# Turning a rounded numerical certificate into a proof: one C–H σ bond and one lone pair of maleimide

Maleimide (C₄H₃NO₂, SMILES O=C1C=CC(=O)N1, with its heavy atoms numbered from the left). Bond lengths in Å: C4–H9 1.07. We keep 4 electrons in 3 localized RHF/6-31G orbitals, and freeze the other 46. Filled in the mean field: 1 = p(O1), 2 = σ(C4–H9). Empty: 3 = σ*(C4–H9).

H = Σ h_pq E_pq + ½ Σ (pq|rs) (E_pq E_rs − δ_qr E_ps), where E_pq = a†_p↑ a_q↑ + a†_p↓ a_q↓. It is defined by these rounded integrals, in units of 5 millihartree, with h_pq = h_qp and (pq|rs) = (qp|rs) = (rs|pq). Any others are zero.
h11 = −307, h22 = −342, h33 = −156, h12 = −1, h23 = −8
(11|11) = 148, (11|22) = 26, (11|33) = 26, (22|22) = 140, (22|33) = 130, (33|33) = 133
(23|23) = 32
(11|13) = −2, (11|23) = 3, (22|12) = −1, (22|13) = 1, (22|23) = 2, (33|12) = −1, (33|13) = 2, (33|23) = −3

Proved bounds are rounded outwards, and the gaps between them come from the printed numbers. Means, estimates and other approximate numbers below are rounded one at a time, so a list of them can miss its exact total in the last digit, and one that shows as zero may just be small.

Let E be the lowest energy of 4 electrons with total spin 0. A numerical solver can find a sum of squares that nearly equals H − L, but its output is inexact, so it proves nothing as it stands. The aim is to repair it while giving up as little of L as possible. We keep very few digits here, so that the cost of each step shows.

## A trial state

H is small enough to diagonalize numerically, so we use the ground state and its energy to choose a short trial state, allowing up to nine configurations and 30 determinants in all. For an upper bound, mix these configurations, where |220⟩ means a†_1↑ a†_1↓ a†_2↑ a†_2↓ acting on the vacuum, and so on:
φ1 = |220⟩
φ2 = |202⟩
The determinant |220⟩ has the energy −2·307 − 2·342 + 148 + 140 + 4·26 = −906. By the Slater–Condon rules, the lower triangle of ⟨φi|H + 906|φj⟩ is
φ1: 0
φ2: 32, 365
Take ψ = 50 φ1 − 4 φ2. Then ⟨ψ|H + 906|ψ⟩ = −6960 and ⟨ψ|ψ⟩ = 2516, so E ≤ −906 − 6960/2516 ≤ −908.76.

## The solver's answer

Let e_pqrs = E_pq E_rs − δ_qr E_ps, n_p = E_pp and T_pq = E_pq + E_qp, with numbers in place of subscripts, as in e1123, let N count the electrons, and let S² be the square of their total spin. P_pp = a_p↓ a_p↑ and P_pq = a_q↓ a_p↑ + a_p↓ a_q↑ remove singlet pairs. R_pq = (√2 a_q↑ a_p↑, a_q↓ a_p↑ + a_q↑ a_p↓, √2 a_q↓ a_p↓) removes a triplet pair. S_pq = ½ a_p† σ a_q, with σ the Pauli matrices, is a spin vector. Products of vectors are summed over their components. We give the solver a small penalty, refined over three runs, that favours using fewer operators. The solver says that H − L ≈ Σ G_XY X†Y + Z, with L = −908.79, where
Z = (N − 4)(−202.5 + 44.5 n1 + 40.5 n2 + 38.7 n3 − 0.5 T12 + 1.5 T23)
vanishes on the states in question. G should be positive semidefinite, which would make the first part a sum of squares. It has these blocks, shown by their lower triangles.

Block 1:
R13: 0
R23: −0.3, 30.4

Block 2:
R12†: 0
R13†: 0, 0.2
R23†: 0.6, 0.7, 16.2

Block 3:
n1: 29.5
E13: −2, 0.1
E21: 0.5, 0, 0
n2: −29.5, 2, −0.5, 29.5
E23: 1.3, 0.6, −0.4, −1.1, 104.4
E31: 0, 0, 0, 0, −0.1, 0
E32: 0.1, 0.1, 0, −0.1, 9.1, 0, 0.8
n3: −28.7, 2, −0.5, 28.7, −1.7, 0, −0.2, 27.9

Block 4:
S11: 0
S12: 0, 0
S13: 0, 0, 0
S21: 0, 0, 0, 0
S22: 0, 0, 0, 0, 0.1
S23: −0.1, 0.1, 0.8, 0.9, −2.5, 105.9
S31: 0, 0, 0, 0, 0, 0.1, 0
S32: 0, 0, −0.1, −0.1, 0.2, −9.2, 0, 0.8
S33: 0, 0, 0, 0, −0.1, 3.9, 0, −0.3, 0.1

## What is wrong with it

First, the identity isn't exact. To find the error ε = H − L − Z − Σ G X†Y, put everything in normal order, using
R_pr†R_qs = e_pqrs − e_psrq
E_qp†E_rs = e_pqrs + δ_qr E_ps
S_qp†S_rs = ¾ δ_qr E_ps − ¼ e_pqrs − ½ e_psrq
The adjoints of P and R give the same two-electron terms, along with one-electron terms and constants from their commutators. An operator and its adjoint have the same mean in a real state, so we count them together. For example, here are a few coefficients in H, less those in Z and in each block that has them:
e1123: 6 − 3 − 2.8 − 0.05 = 0.15
e2223: 4 − 3 + 2.4 − 3.45 = −0.05
e2233: 130 − 79.2 − 30.4 − 16.2 − 57.4 + 53.3 = 0.1
e2332: 32 + 30.4 + 16.2 − 105.2 + 26.575 = −0.025
e3333: 66.5 − 38.7 − 27.9 + 0.075 = −0.025
Altogether,
ε = 0.39 + 0.1 E11 + 0.2 E12 − 0.15 E13 − 0.375 E22 − 0.2 E23 − 0.1 E33 + 0.15 e1123 + 0.05 e1223 − 0.1 e1231 + 0.1 e1322 + 0.1 e1331 + 0.075 e2222 − 0.05 e2223 + 0.1 e2233 − 0.025 e2332 + 0.2 e2333 − 0.025 e3333

Second, an optimal G has eigenvalues at zero, and rounding pushes some of them below it. The blocks' lowest eigenvalues, rounded down and checked exactly, are −0.003, −0.026, −0.119 and −0.08.

## The crudest repair

The mean of each E is at most 2 in size, and that of each e at most 4. Adding up the sizes of the coefficients gives ε ≥ 0.39 − 2·1.125 − 4·0.975 = −5.76. A block whose lowest eigenvalue is −η is at least −η Σ X†X, and each X†X is at most its largest eigenvalue:
block 1: Σ X†X ≤ 6 + 6 = 12
block 2: Σ X†X ≤ 6 + 6 + 6 = 18
block 3: Σ X†X ≤ 4 + 2 + 2 + 4 + 2 + 2 + 2 + 4 = 22
block 4: Σ X†X ≤ 0.75 + 1.5 + 1.5 + 1.5 + 0.75 + 1.5 + 1.5 + 1.5 + 0.75 = 11.25
So E ≥ −908.79 − 5.76 − 12·0.003 − 18·0.026 − 22·0.119 − 11.25·0.08 = −918.572.

## Using the number of pairs

That allows every term of ε to be as bad as the limits of 2 and 4 permit, all at once, although its mean in ψ is only about −0.01. A better way is to treat ε like a Hamiltonian. For a fixed number of particles it is a constant plus a sum over pairs, with its one-particle part shared among each particle's partners. So it is at least that constant, plus the number of singlet pairs times the lowest singlet eigenvalue of that two-particle matrix, and the same for triplets. Here the electrons form 3 singlet and 3 triplet pairs, and the 2 holes 1 and 0. With the eigenvalues rounded down,
by electrons, ε ≥ 0.39 − 3·0.25 − 3·0.192 = −0.936
by holes, ε ≥ −0.01 − 0.249 = −0.259

The same method applies to the sum of the terms −η Σ X†X, whose mean in ψ is about −1.67. By electrons, it is at least −0.468 − 3·0.372 − 3·0.108 = −1.908. By holes, it is at least −1.464 − 0.222 = −1.686. So E ≥ −908.79 − 0.259 − 1.686 = −910.735.

## Letting the pair blocks absorb the errors

An error only matters in the directions where G is nearly zero. Elsewhere G can absorb it for nothing. The blocks of P and R are themselves a two-particle matrix for electrons, and those of their adjoints are one for holes. So add ε, and the terms −η Σ X†X of all the other blocks, to one of these before taking its lowest eigenvalues.
With block 1, by electrons, the sum is at least −0.078 − 3·0.583 − 3·0.264 = −2.619.
With block 2, by holes, the sum is at least −1.474 − 0.428 = −1.902.
So E ≥ −908.79 − 1.902 = −910.692.
We try the remaining repairs only by holes.

## Raising only the cheap diagonal entries

Adding η to every diagonal entry of a block costs η times the mean of Σ X†X. It may be cheaper to raise only the entries that its negative directions need, and among those to prefer an X†X with a small mean in ψ.
In block 1 the means are about 0.04 and 0.00. Adding 0.01 for R13 makes it positive.
In block 3 the means are about 4.00, 0.00, 0.01, 3.97, 0.01, 1.99, 1.99 and 0.03. Adding 0.02 for n1, 0.24 for E13, 0.09 for E21, 0.01 for E31, 0.07 for E32 and 0.23 for n3 makes it positive.
In block 4 the means are about 0.00, 0.00, 0.00, 0.01, 0.00, 0.01, 1.49, 1.49 and 0.00. Adding 0.04 for S11, 0.04 for S12, 0.08 for S13, 0.05 for S21, 0.01 for S31, 0.05 for S32 and 0.14 for S33 makes it positive.
With these in place of the terms in η, the sum by holes is at least −1.07 − 0.646 = −1.716. So E ≥ −908.79 − 1.716 = −910.506.

## Writing out the squares instead

Another way to make a block positive is to write it as explicit squares. Complete the square on its largest diagonal entry, round the coefficients, and repeat until only rounding errors are left. Squares are positive however they are rounded, and what is left of the block joins ε.
block 1: 30.4|R23 − 0.01 R13|²
block 3: 104|E23 + 0.01 n1 + 0.01 E13 − 0.01 n2 + 0.09 E32 − 0.02 n3|² + 29.5|n1 − 0.07 E13 + 0.02 E21 − n2 − 0.97 n3|²
block 4: 106|S23 + 0.01 S13 + 0.01 S21 − 0.02 S22 − 0.09 S32 + 0.04 S33|²
With no terms in η, the sum by holes is then at least 0.37916 − 3.007 = −2.62784. So E ≥ −908.79 − 2.62784 = −911.41784.

## What each repair costs

| repair | loss from L, in millihartree |
| --- | --- |
| adding up the sizes | 48.9 |
| counting pairs | 9.73 |
| absorbing the errors | 9.51 |
| raising only the cheap entries | 8.58 |
| writing out the squares | 13.1 |

## Result

So, rounding outwards, −910.51 ≤ E ≤ −908.76 is proved for this Hamiltonian. The window is 1.75 wide (about 8.8 millihartree). Diagonalizing in floating point gives E ≈ −908.79, which isn't part of the proof.

# The same method for one C–H σ bond and one lone pair of maleimide with its C4–H9 bond stretched to 1.45 Å

Maleimide (C₄H₃NO₂, SMILES O=C1C=CC(=O)N1, with its heavy atoms numbered from the left), with its C4–H9 bond stretched from 1.07 to 1.45 Å. We keep 4 electrons in 3 localized RHF/6-31G orbitals, and freeze the other 46. Filled in the mean field: 1 = p(O1), 2 = σ(C4–H9). Empty: 3 = σ*(C4–H9).

H = Σ h_pq E_pq + ½ Σ (pq|rs) (E_pq E_rs − δ_qr E_ps), where E_pq = a†_p↑ a_q↑ + a†_p↓ a_q↓. It is defined by these rounded integrals, in units of 5 millihartree, with h_pq = h_qp and (pq|rs) = (qp|rs) = (rs|pq). Any others are zero.
h11 = −305, h22 = −290, h33 = −186, h12 = −1, h23 = −11
(11|11) = 148, (11|22) = 25, (11|33) = 26, (22|22) = 117, (22|33) = 114, (33|33) = 120
(23|23) = 33
(11|13) = −3, (11|23) = 3, (22|12) = −1, (22|13) = 2, (22|23) = 4, (33|12) = −1, (33|13) = 2, (33|23) = −2
(12|23) = 1

Let E be the lowest energy of 4 electrons with total spin 0.

## A trial state

H is small enough to diagonalize numerically, so we use the ground state and its energy to choose a short trial state, allowing up to nine configurations and 30 determinants in all. For an upper bound, mix these configurations, where |220⟩ means a†_1↑ a†_1↓ a†_2↑ a†_2↓ acting on the vacuum, and so on:
φ1 = |220⟩
φ2 = |202⟩
The determinant |220⟩ has the energy −2·305 − 2·290 + 148 + 117 + 4·25 = −825. By the Slater–Condon rules, the lower triangle of ⟨φi|H + 825|φj⟩ is
φ1: 0
φ2: 33, 215
Take ψ = 20 φ1 − 3 φ2. Then ⟨ψ|H + 825|ψ⟩ = −2025 and ⟨ψ|ψ⟩ = 409, so E ≤ −825 − 2025/409 ≤ −829.95.

## The solver's answer

The solver says that H − L ≈ Σ G_XY X†Y + Z, with L = −829.95, where
Z = (N − 4)(−190.6 + 47.1 n1 + 31.9 n2 + 33.2 n3 − 0.6 T12 − 0.5 T13 + 1.9 T23) + 0.2 S²
vanishes on the states in question. G should be positive semidefinite, which would make the first part a sum of squares. It has these blocks, shown by their lower triangles.

Block 1:
R13: 0
R23: −0.1, 11.8

Block 2:
P11†: 0.1
P12†: 0.1, 0.2
P23†: 0.1, 0.1, 0.1

Block 3:
R12†: 0
R13†: 0, 0
R23†: 0.2, 0.6, 11.1

Block 4:
n1: 27
E12: −0.1, 0
E13: −2.5, 0, 0.2
E21: 0.6, 0, 0, 0
n2: −27, 0.1, 2.5, −0.6, 27
E23: 1, 1.5, 0.8, 0.4, −0.9, 68.3
E31: 0, 0, 0, 0, 0, −0.1, 0
E32: 0.1, 0.2, 0.1, 0.1, −0.1, 10.3, 0, 1.5
n3: −27.1, 0.1, 2.5, −0.6, 27.1, −1.1, 0, −0.2, 27.2

Block 5:
S12: 0
S13: 0, 0
S22: −0.1, −0.1, 0.5
S23: 0.7, 0.9, −5, 55.5
S31: 0, 0, 0, 0.1, 0
S32: −0.1, −0.1, 0.8, −8.3, 0, 1.2
S33: 0.1, 0.1, −0.4, 4, 0, −0.6, 0.3

## What is wrong with it

First, the identity isn't exact. To find the error ε = H − L − Z − Σ G X†Y, put everything in normal order, using
P_pr†P_qs = e_pqrs + e_psrq, halved for each P with two equal indices
For example, here are a few coefficients in H, less those in Z and in each block that has them:
e1223: 2 − 0.2 − 0.4 − 1.2 − 0.15 = 0.05
e1233: −2 + 1.2 + 0.2 − 1.2 + 1 + 0.95 = 0.15
e1322: 4 + 1 − 0.2 + 0.4 − 5 − 0.15 = 0.05
e2233: 114 − 65 − 11.8 − 0.1 − 11.1 − 54.2 + 28.15 = −0.05
e2332: 33 + 0.2 + 11.8 − 0.1 + 11.1 − 69.8 + 13.775 = −0.025
Altogether,
ε = 0.25 + 0.05 E11 − 0.4 E12 + 0.2 E13 − 0.025 E22 − 0.1 E33 − 0.1 e1122 − 0.2 e1213 + 0.05 e1222 + 0.05 e1223 − 0.15 e1232 + 0.15 e1233 + 0.05 e1322 − 0.05 e1332 + 0.15 e1333 + 0.125 e2222 − 0.1 e2223 − 0.05 e2233 − 0.05 e2323 − 0.025 e2332 − 0.1 e2333 − 0.025 e3333

Second, an optimal G has eigenvalues at zero, and rounding pushes some of them below it. The blocks' lowest eigenvalues, rounded down and checked exactly, are −0.001, 0, −0.036, −0.137 and −0.097.

## The crudest repair

Adding up the sizes of the coefficients gives ε ≥ 0.25 − 2·0.775 − 4·1.425 = −7. A block whose lowest eigenvalue is −η is at least −η Σ X†X, and each X†X is at most its largest eigenvalue:
block 1: Σ X†X ≤ 6 + 6 = 12
block 3: Σ X†X ≤ 6 + 6 + 6 = 18
block 4: Σ X†X ≤ 4 + 2 + 2 + 2 + 4 + 2 + 2 + 2 + 4 = 24
block 5: Σ X†X ≤ 1.5 + 1.5 + 0.75 + 1.5 + 1.5 + 1.5 + 0.75 = 9
So E ≥ −829.95 − 7 − 12·0.001 − 18·0.036 − 24·0.137 − 9·0.097 = −841.771.

## Using the number of pairs

That allows every term of ε to be as bad as the limits of 2 and 4 permit, all at once, although its mean in ψ is only about 0.16. A better way is to treat ε like a Hamiltonian. Here the electrons form 3 singlet and 3 triplet pairs, and the 2 holes 1 and 0. With the eigenvalues rounded down,
by electrons, ε ≥ 0.25 − 3·0.276 − 3·0.119 = −0.935
by holes, ε ≥ −0.25 − 0.089 = −0.339

The same method applies to the sum of the terms −η Σ X†X, whose mean in ψ is about −1.93. By electrons, it is at least −0.648 − 3·0.453 − 3·0.027 = −2.088. By holes, it is at least −1.656 − 0.285 = −1.941. So E ≥ −829.95 − 0.339 − 1.941 = −832.23.

## Letting the pair blocks absorb the errors

The blocks of P and R are themselves a two-particle matrix for electrons, and those of their adjoints are one for holes. So add ε, and the terms −η Σ X†X of all the other blocks, to one of these before taking its lowest eigenvalues.
With block 1, by electrons, the sum is at least −0.398 − 3·0.68 − 3·0.093 = −2.717.
With blocks 2 and 3, by holes, the sum is at least −1.906 − 0.268 = −2.174.
So E ≥ −829.95 − 2.174 = −832.124.
We try the remaining repairs only by holes.

## Raising only the cheap diagonal entries

In block 1 the means are about 0.13 and 0.00. Adding 0.01 for R13 makes it positive.
In block 4 the means are about 4.00, 0.00, 0.00, 0.04, 3.91, 0.04, 1.96, 1.96 and 0.09. Adding 0.02 for n1, 0.17 for E12, 0.24 for E13, 0.19 for E21, 0.02 for E31, 0.14 for E32 and 0.22 for n3 makes it positive.
In block 5 the means are about 0.00, 0.00, 0.00, 0.03, 1.47, 1.47 and 0.00. Adding 0.12 for S12, 0.19 for S13, 0.13 for S22, 0.02 for S31, 0.09 for S32 and 0.03 for S33 makes it positive.
With these in place of the terms in η, the sum by holes is at least −1.27 − 0.92 = −2.19. So E ≥ −829.95 − 2.19 = −832.14.

## Writing out the squares instead

block 1: 11.8|R23 − 0.01 R13|²
block 4: 68.3|E23 + 0.01 n1 + 0.02 E12 + 0.01 E13 + 0.01 E21 − 0.01 n2 + 0.15 E32 − 0.02 n3|² + 27.2|n2 + n3 − n1 + 0.09 E13 − 0.02 E21|²
block 5: 55.5|S23 + 0.01 S12 + 0.02 S13 − 0.09 S22 − 0.15 S32 + 0.07 S33|²
With no terms in η, the sum by holes is then at least −0.36636 − 1.636 = −2.00236. So E ≥ −829.95 − 2.00236 = −831.95236.

## What each repair costs

| repair | loss from L, in millihartree |
| --- | --- |
| adding up the sizes | 59.1 |
| counting pairs | 11.4 |
| absorbing the errors | 10.9 |
| raising only the cheap entries | 10.9 |
| writing out the squares | 10.0 |

## Result

So, rounding outwards, −831.96 ≤ E ≤ −829.95 is proved for this Hamiltonian. The window is 2.01 wide (about 10 millihartree). Diagonalizing in floating point gives E ≈ −829.95, which isn't part of the proof.

# The same method for one C–H σ bond and one lone pair of maleimide with its C4–H9 bond stretched to 2.50 Å

Maleimide (C₄H₃NO₂, SMILES O=C1C=CC(=O)N1, with its heavy atoms numbered from the left), with its C4–H9 bond stretched from 1.07 to 2.50 Å. We keep 4 electrons in 3 localized RHF/6-31G orbitals, and freeze the other 46. Filled in the mean field: 1 = p(O1), 2 = σ(C4–H9). Empty: 3 = σ*(C4–H9).

H = Σ h_pq E_pq + ½ Σ (pq|rs) (E_pq E_rs − δ_qr E_ps), where E_pq = a†_p↑ a_q↑ + a†_p↓ a_q↓. It is defined by these rounded integrals, in units of 5 millihartree, with h_pq = h_qp and (pq|rs) = (qp|rs) = (rs|pq). Any others are zero.
h11 = −302, h22 = −219, h33 = −189, h12 = −2, h13 = 3, h23 = −15
(11|11) = 147, (11|22) = 24, (11|33) = 24, (22|22) = 87, (22|33) = 88, (33|33) = 95
(13|13) = 1, (23|23) = 36
(11|12) = 1, (11|13) = −7, (11|23) = 5, (22|13) = 3, (22|23) = 6, (33|12) = −1, (33|13) = 4, (33|23) = −2
(12|23) = 2, (13|23) = −1

Let E be the lowest energy of 4 electrons with total spin 0.

## A trial state

H is small enough to diagonalize numerically, so we use the ground state and its energy to choose a short trial state, allowing up to nine configurations and 30 determinants in all. For an upper bound, mix these configurations, where |2↑↓⟩ means a†_1↑ a†_1↓ a†_2↑ a†_3↓ acting on the vacuum, and so on:
φ1 = |220⟩
φ2 = |202⟩
φ3 = |2↑↓⟩ − |2↓↑⟩
The determinant |220⟩ has the energy −2·302 − 2·219 + 147 + 87 + 4·24 = −712. By the Slater–Condon rules, the lower triangle of ⟨φi|H + 712|φj⟩ is
φ1: 0
φ2: 36, 66
φ3: 2, −14, 132
Take ψ = 20 φ1 − 9 φ2 − φ3. Then ⟨ψ|H + 712|ψ⟩ = −7814 and ⟨ψ|ψ⟩ = 483, so E ≤ −712 − 7814/483 ≤ −728.17.

## The solver's answer

The solver says that H − L ≈ Σ G_XY X†Y + Z, with L = −728.24, where
Z = (N − 4)(−174.7 + 39.7 n1 + 25.2 n2 + 29.2 n3 − 2.1 T13 + 3.6 T23) + 1.2 S²
vanishes on the states in question. G should be positive semidefinite, which would make the first part a sum of squares. It has these blocks, shown by their lower triangles.

Block 1:
P11†: 29.3
P22†: 0.2, 0
P33†: 0.5, 0, 0
P12†: 0.3, 0, 0, 0
P13†: −0.1, 0, 0, 0, 0
P23†: 0.3, 0, 0, 0, 0, 0

Block 2:
n1: 20.1
E12: −0.4, 1
E13: −4.3, 0.2, 4.2
E21: 1.2, 0, −0.3, 0.1
n2: −20.1, 0.5, 4.3, −1.2, 20.1
E23: 1, 3.5, −0.5, 0.2, 0.6, 32.7
E31: −0.4, 0, 0.1, 0, 0.4, −0.4, 0
E32: 0.5, 1.6, −0.3, 0.1, 0.2, 14.6, −0.2, 6.5
n3: −20.1, 0.1, 4.3, −1.2, 20, −2.8, 0.4, −1.3, 20.3

Block 3:
S11: 0
S12: 0.1, 0.5
S13: 0.1, 0, 7.8
S21: 0, 0.1, 0, 0
S22: −0.2, −0.8, −0.1, −0.1, 1.2
S23: 0.5, 2.3, −0.5, 0.3, −3.6, 10.8
S31: 0, 0, −0.1, 0, 0, 0.2, 0
S32: −0.2, −1, 0.2, −0.1, 1.5, −4.5, −0.1, 1.9
S33: 0.1, 0.7, −1.8, 0.1, −1.1, 3.4, 0.1, −1.4, 1.4

## What is wrong with it

First, the identity isn't exact.
For example, here are a few coefficients in H, less those in Z and in each block that has them:
e1111: 73.5 − 38.8 − 14.65 − 20.1 = −0.05
e1113: −14 + 4.2 + 0.2 + 9.4 + 0.15 = −0.05
e1123: 10 − 7.2 − 3 + 0.15 = −0.05
e1133: 24 − 68.3 + 40.2 + 3.95 = −0.15
e2223: 12 − 7.2 − 1.6 − 3.15 = 0.05
Altogether,
ε = 0.14 + 0.35 E12 − 0.15 E13 + 0.1 E22 + 0.1 E23 + 0.2 E33 − 0.05 e1111 − 0.05 e1112 − 0.05 e1113 + 0.05 e1122 − 0.05 e1123 − 0.15 e1133 − 0.05 e1212 + 0.025 e1221 + 0.05 e1222 − 0.05 e1223 − 0.1 e1231 + 0.1 e1232 + 0.15 e1313 + 0.05 e1322 + 0.05 e1331 − 0.1 e1332 + 0.25 e1333 + 0.05 e2223 + 0.05 e2323 + 0.075 e2332 − 0.05 e3333

Second, an optimal G has eigenvalues at zero, and rounding pushes some of them below it. The blocks' lowest eigenvalues, rounded down and checked exactly, are −0.017, −0.06 and −0.098.

## The crudest repair

Adding up the sizes of the coefficients gives ε ≥ 0.14 − 2·0.9 − 4·1.6 = −8.06. A block whose lowest eigenvalue is −η is at least −η Σ X†X, and each X†X is at most its largest eigenvalue:
block 1: Σ X†X ≤ 1 + 1 + 1 + 2 + 2 + 2 = 9
block 2: Σ X†X ≤ 4 + 2 + 2 + 2 + 4 + 2 + 2 + 2 + 4 = 24
block 3: Σ X†X ≤ 0.75 + 1.5 + 1.5 + 1.5 + 0.75 + 1.5 + 1.5 + 1.5 + 0.75 = 11.25
So E ≥ −728.24 − 8.06 − 9·0.017 − 24·0.06 − 11.25·0.098 = −738.9955.

## Using the number of pairs

That allows every term of ε to be as bad as the limits of 2 and 4 permit, all at once, although its mean in ψ is only about 0.22. A better way is to treat ε like a Hamiltonian. Here the electrons form 3 singlet and 3 triplet pairs, and the 2 holes 1 and 0. With the eigenvalues rounded down,
by electrons, ε ≥ 0.14 − 3·0.281 − 3·0.198 = −1.297
by holes, ε ≥ −0.16 − 0.388 = −0.548

The same method applies to the sum of the terms −η Σ X†X, whose mean in ψ is about −1.03. By electrons, it is at least −0.153 − 3·0.24 − 3·0.064 = −1.065. By holes, it is at least −0.72 − 0.328 = −1.048. So E ≥ −728.24 − 0.548 − 1.048 = −729.836.

## Letting the pair blocks absorb the errors

The blocks of P and R are themselves a two-particle matrix for electrons, and those of their adjoints are one for holes. So add ε, and the terms −η Σ X†X of all the other blocks, to one of these before taking its lowest eigenvalues.
With block 1, by holes, the sum is at least −0.88 − 0.635 = −1.515.
So E ≥ −728.24 − 1.515 = −729.755.

## Raising only the cheap diagonal entries

In block 2 the means are about 4.00, 0.00, 0.00, 0.34, 3.32, 0.34, 1.66, 1.66 and 0.67. Adding 0.01 for n1, 0.05 for E12, 0.05 for E21, 0.1 for n2, 0.08 for E31 and 0.04 for E32 makes it positive.
In block 3 the means are about 0.00, 0.00, 0.00, 0.25, 0.00, 0.25, 1.25, 1.24 and 0.00. Adding 0.11 for S11, 0.27 for S12, 0.07 for S21, 0.23 for S22, 0.06 for S31, 0.03 for S32 and 0.16 for S33 makes it positive.
With these in place of the terms in η, the sum by holes is at least −0.6 − 0.382 = −0.982. So E ≥ −728.24 − 0.982 = −729.222.

## Writing out the squares instead

block 2: 32.7|E23 + 0.03 n1 + 0.11 E12 − 0.02 E13 + 0.01 E21 + 0.02 n2 − 0.01 E31 + 0.45 E32 − 0.09 n3|² + 20.1|n2 + n3 − n1 + 0.02 E12 + 0.21 E13 − 0.06 E21 + 0.02 E31|² + 3.3|E13 − 0.02 n1 + 0.06 E12 − 0.01 E21 + 0.01 n3|² + 0.58|E12 − 0.17 n1 − 0.02 E21 + 0.05 E31 − 0.03 E32 + 0.03 n3|²
block 3: 10.8|S23 + 0.05 S11 + 0.21 S12 − 0.05 S13 + 0.03 S21 − 0.33 S22 + 0.02 S31 − 0.42 S32 + 0.31 S33|² + 7.77|S13 + 0.02 S11 + 0.01 S12 − 0.04 S22 − 0.01 S31 − 0.21 S33|²
With no terms in η, the sum by holes is then at least −0.416072 − 0.421 = −0.837072. So E ≥ −728.24 − 0.837072 = −729.077072.

## What each repair costs

| repair | loss from L, in millihartree |
| --- | --- |
| adding up the sizes | 53.8 |
| counting pairs | 7.98 |
| absorbing the errors | 7.57 |
| raising only the cheap entries | 4.91 |
| writing out the squares | 4.19 |

## Result

So, rounding outwards, −729.08 ≤ E ≤ −728.17 is proved for this Hamiltonian. The window is 0.91 wide (about 4.5 millihartree). Diagonalizing in floating point gives E ≈ −728.23, which isn't part of the proof.